An electron in a layer with an electric field, a magnetic field and a Robin wall: Temple and Lehmann bounds

In effective atomic units, H = −½ d²/dz² − 0.02z + 0.005z² acts in the 1D continuum region 0 < z < 6, with ψ = 0 at z = 0 and ∂ψ/∂z = −0.25ψ at z = 6. The electric force is 0.02, towards the right wall. A magnetic field B = 0.1 lies in the plane of the walls, and the momentum along them centres its parabola at z = 0. Enclose E, the lowest level.

Bounds, including intermediate ones, are rounded outwards (lower ones down, upper ones up). Gaps and percentages come from the printed numbers.

If E < ρ ≤ E₂, the second level, then (H − E)(H − ρ) ≥ 0. That gives Temple's E ≥ ⟨H⟩ − variance/(ρ − ⟨H⟩) whenever ⟨H⟩ < ρ. Since −0.02z + 0.005z² ≥ −0.02, and the second level without it is at least 0.3477, E₂ ≥ 0.3277. Rounding down, take ρ = 0.32.

Put z = 6x and write ψ = f(x). On 0 < x < 1,
  Hf = [−25f″ − (216x − 324x²)f]/1800.
The measure is dx, and f needs f(0) = 0 and f′(1) = −(3/2)f(1). The first three basis functions are
  f₁ = 7x − 5x²,  Hf₁ = 5/36 − (21/25)x² + (93/50)x³ − (9/10)x⁴
  f₂ = 9x² − 7x³,  Hf₂ = −1/4 + (7/12)x − (27/25)x³ + (123/50)x⁴ − (63/50)x⁵
  f₃ = 11x³ − 9x⁴,  Hf₃ = −(11/12)x + (3/2)x² − (33/25)x⁴ + (153/50)x⁵ − (81/50)x⁶
i, j | ⟨fᵢ, fⱼ⟩ | ⟨fᵢ, Hfⱼ⟩ | ⟨Hfᵢ, Hfⱼ⟩
1, 1 | 23/6 | 51311/189000 | 644327/28350000
1, 2 | 167/60 | 3181/15750 | 56633/3780000
2, 2 | 11/5 | 227/1050 | 4372321/103950000
1, 3 | 227/105 | 4153/25200 | 551801/29700000
2, 3 | 101/56 | 4309/21000 | 240791/5400000
3, 3 | 43/28 | 12371/57750 | ≈0.0590063555

Alone, f₁ has ⟨H⟩ = 51311/724500 ≈ 0.070823 and variance 9.131e-4. Subtracting 9.131e-4/0.2492 ≈ 0.003664 gives E ≥ 0.06715.
The 2×2 secular equation ε² − 0.4395629ε + 0.02608096 ≈ 0 has roots 0.070708 and 0.36886 (rounded up), so E ≤ 0.070708. Lehmann's vector, which maximizes the Temple bound, is near
  f = 2f₁ + f₂ = 14x − x² − 7x³,
  Hf = 1/36 + (7/12)x − (42/25)x² + (66/25)x³ + (33/50)x⁴ − (63/50)x⁵,
with ⟨H⟩ = 49849/677250 ≈ 0.073605 and variance 0.0013114. Subtracting 0.0013114/0.24640 ≈ 0.005322 gives E ≥ 0.06828.
The 3×3 secular equation ε³ − 1.435799ε² + 0.4573801ε − 0.02528940 ≈ 0 has roots 0.069872, 0.35971 and 1.0063 (rounded up), so E ≤ 0.069872. Lehmann's vector is near
  f = 12f₁ + 8f₂ − 7f₃ = 84x + 12x² − 133x³ + 63x⁴,
  Hf = −1/3 + (133/12)x − (1029/50)x² + (342/25)x³ + (453/25)x⁴ − (63/2)x⁵ + (567/50)x⁶,
with ⟨H⟩ = 47620/681219 ≈ 0.06990410 and variance 1.969e-5. Subtracting 1.969e-5/0.2501 ≈ 0.00007873 gives E ≥ 0.0698253.

More polynomials close the gap, which is given relative to Δ = E₂ − E ≈ 0.282:
functions | Ritz upper | Temple with Ritz's vector | Lehmann lower | gap/Δ | seconds
1 | 0.0709 | 0.0671 | 0.0671 | 0.013 | 0.002
2 | 0.0708 | 0.0664 | 0.0683 | 0.0089 | 0.003
3 | 0.069872 | 0.069812 | 0.069830 | 1.5e-4 | 0.004
4 | 0.069872 | 0.069798 | 0.069831 | 1.5e-4 | 0.004
6 | 0.06986823 | 0.06986795 | 0.06986808 | 5.3e-7 | 0.008
8 | 0.06986821583 | 0.06986821537 | 0.06986821563 | 7.1e-10 | 0.01

The lower bound that each floor gives, with three functions (the last is min Hψ/ψ for a polynomial with one node):
floor | ρ | Lehmann
potential's minimum | 0.3277 | 0.0698321
local energy | 0.352 | 0.0698363
At ρ = 0.32, raising the lower bound from 0.069830 to 0.06986821563 closes 91% of the 3-function gap.

Local-energy bounds on the same level with ∂ψ/∂z = −σψ at z = 6:
σ | lower | upper
0 | 0.04460 | 0.04461
0.2 | 0.06595 | 0.06596
2 | 0.11096 | 0.11097
∞ (ψ = 0) | 0.12764 | 0.12765